Delsarte–Yudin bounds for 17 particles on the sphere S² with the dome-shaped repulsion max(0, 1 − (r/1.4)²)²

N = 17 classical particles lie on the unit sphere in ℝ³, and r is the chord between two. The energy E sums max(0, 1 − (r/1.4)²)² over all 136 pairs, and E₀ is its minimum. Particles may coincide.

Bounds are rounded outwards (lower ones down, upper ones up). Gaps and the slack on the trial come from the printed bounds, and shares of the slack are rounded so that they add up.

Write max(0, 1 − (r/1.4)²)² as f(t), with t = x·y = 1 − r²/2. The zonal polynomials of S² are P₁ = t, P₂ = (3t² − 1)/2, P₃ = (5t³ − 3t)/2, P₄ = (35t⁴ − 30t² + 3)/8, P₅ = (63t⁵ − 70t³ + 15t)/8, … By the addition theorem, each structure factor S_k = 1 + (2/17) Σ_pairs P_k(t) is a sum of squares. For h = Σ c_k P_k,
E = 144.5 c₀ − 8.5 h(1) + Σ_pairs (f − h) + 8.5 Σ_(k≥1) c_k S_k,
so E₀ ≥ 144.5 c₀ − 8.5 h(1) if h ≤ f and c₁, c₂, … ≥ 0. Numerically f = 0.163 + 0.370 P₁ + 0.334 P₂ + 0.152 P₃ + 0.00390 P₄ − 0.0297 P₅ − 0.00211 P₆ + 0.0121 P₇ + … The negative P₅ term rules out h = f.

Linear programs find h, and interval arithmetic proves h ≤ f. The dual optimum (uncertified) gives a particle w partners at each contact point t, and its first negative S_k shows the least degree worth trying next. Up to degree 1 nothing beats h = 0 noticeably.
degree | t (w) with w ≥ 0.01 | f(t) | lower bound | next S_k ≤ −0.002 (k ≤ 30) | seconds
2 | −1 (3.9), 0.244 (12.1) | 0, 0.052 | 5.37 | S₃ = −6.9 | 0.04
3 | −0.73 (5.8), 0.227 (9.1), 1 (1.1) | 0, 0.045, 1 | 13.071 | S₇ = −0.79 | 0.04
7 | −0.766 (5.1), −0.434 (0.46), 0.2 (9.2), 1 (1.2) | 0, 0, 0.034, 1 | 13.173 | S₁₁ = −0.34 | 0.04
11 | −0.758 (5.3), −0.307 (0.31), 0.189 (7.2), 0.254 (2), 1 (1.2) | 0, 0, 0.03, 0.057, 1 | 13.184 | – | 0.04

The best of 300 descents puts the particles on 9 sites, to within r = 0.02: 8 sites holding 2 and 1 site holding 1. Pairs of sites lie at t = −0.776 (×8), −0.596 (×4), −0.591 (×2), −0.290 (×2), 0.205 (×4), 0.237 (×8), 0.355 (×4), 0.452 (×4). Its S_k start 0.0013, 0.0047, 0.0069, 1.0, 6.1, 1.7, 0.34. Its verified energy gives 13.184 ≤ E₀ ≤ 13.563. Random positions average 22.213, so the correlation energy (the amount that the upper bound saves) is 8.650. Relative to the correlation energy, the gap is 95% at degree 2, 5.7% at 3, 4.5% at 7 and 4.4% at 11.

A short certificate is exactly
h = 0.14996 + 0.3518 P₁ + 0.3073 P₂ + 0.1513 P₃ + 0.0121 P₆ + 0.0274 P₇,
with h ≤ f proved on 16 subintervals. It has h(1) = 0.99986 against f(1) = 1, so E₀ ≥ 13.170. Its slack on the trial is 0.393. From unrounded values, the S_k supply 70.7% of that, including S₂ (3.1%), S₃ (2.3%), S₆ (44.2%) and S₇ (20.1%). The table shares out the rest, assigning the trial's pairs to the nearest local minimum of f − h.
t | P₁, P₂, P₃, P₆, P₇ | f | h | pairs | share of slack
−0.765 | −0.765, 0.378, 0.028, −0.321, 0.096 | 0 | −0.00003 | 32 | 0.5%
−0.434 | −0.434, −0.217, 0.447, 0.322, −0.071 | 0 | −0.00002 | 24 | 9.5%
0.199 | 0.199, −0.441, −0.279, −0.083, −0.293 | 0.03336 | 0.03335 | 72 | 19.0%
1 | 1, 1, 1, 1, 1 | 1.00000 | 0.99986 | 8 | 0.3%

The same h gives E₀ ≥ 0.07498N² − 0.49993N for every N.
N | lower | trial's sites × occupancy | upper
15 | 9.371 | 6×2 + 3×1 | 9.749
16 | 11.196 | 7×2 + 2×1 | 11.567
17 | 13.170 | 8×2 + 1×1 | 13.563
18 | 15.294 | 9×2 | 15.790
19 | 17.569 | 1×3 + 8×2 | 18.259

Must particles come close? If all pairs have r ≥ r₀, h ≤ f is only needed there, and degree 30 gives E ≥ 13.262 for r₀ = 0.1, E ≥ 13.485 for r₀ = 0.2 and E ≥ 13.713 for r₀ = 0.3. The last exceeds the upper bound, so every ground state has a pair with r < 0.3.